Random isotopes in a harmonic three-leg ladder: the zero-point energy

Atoms of mass 1 on the infinite three-leg ladder (A sites on the middle leg, B sites on the outer two) have one displacement x each. An A site (1/3 of all) has 2 middle bonds and 2 rung bonds, and a B site has 2 outer bonds and 1 rung bond. A bond costs ½K(x_i − x_j)², with K = 1 (middle), 2 (outer) and 3 (rung), and each site has a tether 2x². Independently, with probability 1/5, each atom has its mass multiplied by 4.
Bound the quantum ground-state energy per atom, e, with ħ = 1.

Bounds and ranges, including those in percent, are rounded outwards (lower ends down, upper ends up). Gaps and other percentages come from the printed bounds.

Let ξ = 1 or 1/4 be the factor on an atom's inverse mass, so that ξ_k = ⟨ξᵏ⟩ = 0.85, 13/16, 0.803125, 205/256. With D the force-constant matrix in mass-weighted coordinates, e = ½ tr √D per atom. This is 1.650516 to 1.650517 if every ξ = 1, and 0.825258 to 0.825259 if every ξ = 1/4. It is jointly concave in the ξ's and, as a trace norm, jointly convex in their square roots. By Jensen's inequality, the uniform crystal with ξ = 0.85 gives e ≤ 1.5218, and that with ξ = 0.81 = ⟨√ξ⟩² gives e ≥ 1.4854. The latter is also the energy of two pure domains, up to rounding.

At most μ₀ = 1 mode per atom can have ω > 0. The moments μ_k = tr Dᵏ per atom are sums over closed walks on the atoms. Staying has the weight 12/m on A and 11/m on B, and stepping along a bond −K/m. Using one atom j times brings a factor ξ_j:
μ₁ = (34/3)ξ₁ = 289/30
μ₂ = (386/3)ξ₂ + 18ξ₁² = 8816/75
μ₃ = (4390/3)ξ₃ + 614ξ₁ξ₂ = 95957/60
μ₄ = (50018/3)ξ₄ + (27976/3)ξ₁ξ₃ + (14342/3)ξ₂² + 392ξ₁²ξ₂ + 96ξ₁⁴ ≈ 23153.37

Now 2e sums ω over the modes, and μ_k sums ω²ᵏ. By Hölder's inequality, e ≤ ½√(μ₀μ₁) ≤ 1.5519 and e ≥ ½√(μ₁³/μ₂) ≥ 1.3788. Polynomials that are nonnegative for ω ≥ 0 and have no odd power beyond ω, summed over the modes, do better:
(ω − 2)²(ω − 4)²(ω² + 12ω + 44) = ω⁶ − 48ω⁴ + 1200ω² − 3456ω + 2816 ≥ 0, so 6912e ≤ 2816μ₀ + 1200μ₁ − 48μ₂ + μ₃, or e ≤ 1.4950.
ω(ω − 3)²(ω − 4)²(61ω³ + 854ω² + 4309ω + 8232) = 61ω⁸ − 3194ω⁶ + 64621ω⁴ − 762480ω² + 1185408ω ≥ 0, so 2370816e ≥ 762480μ₁ − 64621μ₂ + 3194μ₃ − 61μ₄, or e ≥ 1.4530.

Such polynomials with n double roots need the moments up to μ_2n, and the best roots are Gauss nodes. The moments are exact, from an expansion in the fluctuations of ξ with the listed number of terms.
n | μ_2n/μ_(2n−1) | terms | e ≥ | e ≤ | gap/upper bound | seconds from n − 1 to n
2 | 14.5 | 453 | 1.458 | 1.494 | 2.4% | 0.003
3 | 15.6 | 2054 | 1.4783 | 1.4875 | 0.62% | 0.006
4 | 16.2 | 8334 | 1.48461 | 1.48655 | 0.13% | 0.02
5 | 16.7 | 31153 | 1.48592 | 1.48643 | 0.034% | 0.06
6 | 17.0 | 113138 | 1.486235 | 1.486392 | 0.011% | 0.3
8 | 17.4 | 1358656 | 1.486366 | 1.486382 | 0.0011% | 4
In all, 1.486366 ≤ e ≤ 1.486382.

The random mixture lies 0.060% to 0.062% above two pure domains, so zero-point motion strictly favours demixing. At other probabilities, with n = 7:
probability | μ₁ | μ₂ | e ≥ | e ≤ | excess over domains
0.1 | 629/60 | 132.01 | 1.568487 | 1.568510 | 0.031% to 0.034%
0.25 | 221/24 | 42391/384 | 1.445214 | 1.445277 | 0.070% to 0.075%
0.5 | 85/12 | 7237/96 | 1.239200 | 1.239310 | 0.105% to 0.115%
0.75 | 119/24 | 15991/384 | 1.032494 | 1.032633 | 0.08% to 0.11%
0.9 | 221/60 | 22.005 | 0.908193 | 0.908293 | 0.04% to 0.06%